An electron in a layer with image forces, a magnetic field and a Neumann wall: local-energy bounds

In effective atomic units, H = −½ d²/dz² − 0.25/z + 0.00125z² acts in the 1D continuum region 0 < z < 10, with ψ = 0 at z = 0 and ∂ψ/∂z = 0 at z = 10. The 1/z term is the attraction to an image charge. A magnetic field B = 0.05 lies in the plane of the walls, and the momentum along them centres its parabola at z = 0. Bound E, the lowest level, from both sides.

Bounds are rounded outwards (lower ones down, upper ones up). Gaps come from the printed numbers.

Put z = 10x and write ψ = f(x). On 0 < x < 1,
  Hf = [−x f″ − (5 − 25x³)f]/(200x).
The boundary conditions are f(0) = 0 and f′(1) = 0. If f > 0 inside, E lies between the extremes of the local energy e = Hf/f (Barta). For e to stay finite, f needs f″(0) = −5f′(0).

For f = a₀ + a₁x + a₂x² + a₃x³ that means a₀ = 0, 5a₁ + 2a₂ = 0 and a₁ + 2a₂ + 3a₃ = 0, so f = 6x − 15x² + 8x³ = x(6 − 15x + 8x²). It has a zero between 0 and 3/4, since f(3/4) = −9/16, and gives no bound.

Degree 5 allows:
  f = x(20 − 50x + 50x² − 25x³ + 6x⁴) = 20x − 50x² + 50x³ − 25x⁴ + 6x⁵,
  f′ = 20 − 100x + 150x² − 100x³ + 30x⁴,
  f″ = −100 + 300x − 300x² + 120x³,
  200x·Hf = −50x² + 50x³ + 505x⁴ − 1280x⁵ + 1250x⁶ − 625x⁷ + 150x⁸,
  e = (−10 + 10x + 101x² − 256x³ + 250x⁴ − 125x⁵ + 30x⁶)/(800 − 2000x + 2000x² − 1000x³ + 240x⁴).
Expand both polynomials in x^j(1 − x)^(6 − j):
j | numerator | denominator | ratio
0 | −10 | 800 | −0.0125
1 | −50 | 2800 | −0.0179
2 | 1 | 4000 | 0.0003
3 | 48 | 3000 | 0.0160
4 | 38 | 1240 | 0.0306
5 | 1 | 280 | 0.0036
6 | 0 | 40 | 0.0000
The denominators are positive, so f has no other zero and e is a weighted mean of the ratios. Rows 1 and 4, rounded outwards, prove −0.0179 ≤ E ≤ 0.0307. Subdivision sharpens that to −0.0134 ≤ E ≤ 0.0138, with e least near x = 0.09.

Degree 6 does better:
  f = x(26 − 65x + 52x² − x³ − 18x⁴ + 7x⁵) = 26x − 65x² + 52x³ − x⁴ − 18x⁵ + 7x⁶,
  f′ = 26 − 130x + 156x² − 4x³ − 90x⁴ + 42x⁵,
  f″ = −130 + 312x − 12x² − 360x³ + 210x⁴,
  200x·Hf = 13x² − 248x³ + 1015x⁴ − 1745x⁵ + 1265x⁶ − 25x⁷ − 450x⁸ + 175x⁹,
  e = (13 − 248x + 1015x² − 1745x³ + 1265x⁴ − 25x⁵ − 450x⁶ + 175x⁷)/(5200 − 13000x + 10400x² − 200x³ − 3600x⁴ + 1400x⁵).
Expand both polynomials in x^j(1 − x)^(7 − j):
j | numerator | denominator | ratio
0 | 13 | 5200 | 0.00250
1 | −157 | 23400 | −0.00671
2 | −200 | 41600 | −0.00481
3 | 65 | 38800 | 0.00168
4 | −70 | 21600 | −0.00324
5 | 3 | 7600 | 0.00039
6 | −7 | 1600 | −0.00438
7 | 0 | 200 | 0.00000
Rows 1 and 0 prove −0.00671 ≤ E ≤ 0.00250. Subdivision sharpens that to −0.00332 ≤ E ≤ 0.00250, with e least near x = 0.32.

The next level is Δ ≈ 0.102 higher. Polynomials fitted to flatten e about a numerical solution's energy, checked exactly, give:
degree | lower | upper | gap/Δ | seconds
5 | −0.009 | 0.004 | 0.13 | 0.008
7 | −0.0033 | −0.0017 | 0.016 | 0.008
9 | −0.002527 | −0.002473 | 5.3e-4 | 0.01
11 | −0.0025016 | −0.0025005 | 1.1e-5 | 0.02
14 | −0.0025010648 | −0.0025010615 | 3.2e-8 | 0.02

At E ≈ −0.002501 the eigenfunction's series begins x − 2.5x² + 2.17x³ − 1.01x⁴ + 1.56x⁵, and f/26 begins x − 2.5x² + 2x³ − 0.0385x⁴ − 0.692x⁵. The printed f of degree 6 has ⟨z⟩ ≈ 4.029, against 4.017 for the eigenfunction (both uncertified). Its bounds are 0.057 Δ apart, while its mean energy is only 2.0e-5 Δ above E (from unrounded values).

The lowest level of H + gz is concave in g, with slope ⟨z⟩. Local-energy bounds put it above −0.00209977 at g = 0.0001, above −0.00290311 at g = −0.0001 and below −0.00250106 at g = 0. The two chords give 4.0129 ≤ ⟨z⟩ ≤ 4.0205.